Replacing the long-range repulsion in an acyclic C₁₂H₁₄ non-Kekulé diradical by a short-range lower bound

The molecule is C₁₂H₁₄, with the SMILES [CH2]C(=C)C(=C)C=C(C=C)C([CH2])=C. Its 12 carbons, numbered in that order, have one π orbital each, and the 11 bonds are 1–2–3, 4–5, 6–7–8–9, 10–11, 2–4, 4–6, 7–10 and 10–12. The Hamiltonian is H = −t Σ hᵢⱼ + U Σ nᵢ↑nᵢ↓ + Σ Vᵢⱼ(nᵢ − 1)(nⱼ − 1), where hᵢⱼ = Σσ (c†ᵢσ cⱼσ + h.c.) hops along a bond. Here t = 2.4 eV and U = 8 eV. The geometry is idealized as flat, with bonds of 1.4 Å and 120° angles; 1–2–4–5, 2–4–6–7, 4–6–7–10, 6–7–8–9 and 6–7–10–11 are trans. The last sum has each pair of atoms once. At r Å apart, Vᵢⱼ is the screened form U/(2√(1 + 0.6117r²)) rounded to 0.01 eV, which at the shortest distances gives 2.70 eV at 1.40 Å, 1.87 eV at 2.42 Å and 1.66 eV at 2.80 Å.

E₀ is the lowest energy of this finite Pariser–Parr–Pople model with 12 π electrons. How much of the repulsion can a short-range model keep, while staying below it as an operator?

Bounds are rounded outwards (lower ones down, upper ones up), and the uniform repulsion W is rounded down. Errors come from the printed numbers.

Up to one-body terms the repulsion is ½Σᵢⱼ Vᵢⱼnᵢnⱼ, with Vᵢᵢ = U. Some of its rows are:
atom 1: 8.00, 2.70, 1.87, 1.87, 1.31, 1.66, 1.16, 0.98, 0.78, 0.98, 0.78, 1.02
atom 2: 2.70, 8.00, 2.70, 2.70, 1.87, 1.87, 1.31, 1.16, 0.89, 1.02, 0.82, 0.98
atom 3: 1.87, 2.70, 8.00, 1.87, 1.66, 1.31, 1.02, 0.98, 0.78, 0.82, 0.69, 0.78
atom 4: 1.87, 2.70, 1.87, 8.00, 2.70, 2.70, 1.87, 1.66, 1.16, 1.31, 1.02, 1.16
atom 5: 1.31, 1.87, 1.66, 2.70, 8.00, 1.87, 1.66, 1.87, 1.31, 1.16, 0.98, 0.98
atom 6: 1.66, 1.87, 1.31, 2.70, 1.87, 8.00, 2.70, 1.87, 1.31, 1.87, 1.31, 1.66

Put xᵢ = nᵢ − 1, so that Σxᵢ = 0; all eigenvalues below are on such neutral vectors. If V − W is positive semidefinite on them, dropping ½x·(V − W)x can only lower the energy. This is Onsager's argument, and it leaves the repulsion W and a one-body potential. The simpler model's ground state, tried in the full H, also gives an upper bound. A uniform on-site W can be as large as V's least eigenvalue, 4.619 eV, whose charge pattern is (0.13, −0.33, 0.10, 0.45, −0.15, −0.41, 0.50, −0.24, 0.07, −0.36, 0.10, 0.14). With W = 4.61 eV, the dropped term's mean in H's numerical ground state is spread over V's eigenvectors as follows.

eigenvalue v | ⟨x²⟩ along it | ½(v − 4.61)⟨x²⟩
4.619 | 0.5537 | 0.002
4.706 | 0.5054 | 0.024
4.971 | 0.4853 | 0.088
5.140 | 0.4502 | 0.119
5.519 | 0.3984 | 0.181
5.915 | 0.2265 | 0.148
6.010 | 0.2308 | 0.162
6.500 | 0.1741 | 0.165
7.422 | 0.1462 | 0.206
8.157 | 0.0685 | 0.121
11.546 | 0.0390 | 0.135

A small semidefinite program then chooses, for each of three ranges, a W that is positive semidefinite on neutral vectors and makes that mean nearly least, and V − W ⪰ 0 is checked exactly after rounding. The longest-ranged W is not shown. The table has each entry where some W isn't 0.

atom or pair | V | W on-site | W up to one bond
1 | 8.00 | 5.91 | 5.68
2 | 8.00 | 4.11 | 5.25
3 | 8.00 | 5.82 | 5.89
4 | 8.00 | 4.38 | 5.29
5 | 8.00 | 5.30 | 5.47
6 | 8.00 | 4.72 | 5.45
7 | 8.00 | 4.57 | 5.53
8 | 8.00 | 4.64 | 5.22
9 | 8.00 | 5.26 | 5.69
10 | 8.00 | 4.28 | 5.69
11 | 8.00 | 5.56 | 5.63
12 | 8.00 | 5.73 | 5.77
1–2 | 2.70 | 0 | 0.31
2–3 | 2.70 | 0 | 0.44
2–4 | 2.70 | 0 | 0.36
4–5 | 2.70 | 0 | 0.33
4–6 | 2.70 | 0 | 0.38
6–7 | 2.70 | 0 | 0.45
7–8 | 2.70 | 0 | 0.49
7–10 | 2.70 | 0 | 0.50
8–9 | 2.70 | 0 | 0.36
10–11 | 2.70 | 0 | 0.71
10–12 | 2.70 | 0 | 0.60

Each interacting model's energy is certified by Barta's inequality in Lieb's cone of spin-reflection-positive states, in about 16 s. The best determinant found, with Sᶻ = 1, gives −18.382 eV, which is 1.824 eV above the last row's upper bound. Errors are measured from that bound, as shares of this correlation energy.

W | largest eigenvalue of V − W | dropped term's mean in H's state | Σ⟨nᵢ↑nᵢ↓⟩ in the simpler model | E₀ ≥ | E₀ ≤ | lower bound's error
none (Hartree) | 11.55 | 8.907 | degenerate | −32.124 | – | 653%
uniform on-site | 6.94 | 1.351 | 1.81 | −21.663 | −20.089 | 80%
on-site | 6.60 | 0.914 | 1.74 | −21.181 | −20.141 | 53%
up to one bond | 5.21 | 0.499 | 1.70 | −20.728 | −20.183 | 29%
up to two bonds | 3.16 | 0.319 | 1.68 | −20.536 | −20.195 | 18%
all of V | 0.00 | 0.000 | 1.64 | −20.207 | −20.206 | –

Cutting V off in the fluctuations x, while keeping the one-body potential, isn't safe. Taking U alone or U and the bonds' Vᵢⱼ as W leaves least eigenvalues of −3.38 and −4.09 eV in V − W, and gives energies of about −16.529 and −19.990 eV, both above E₀.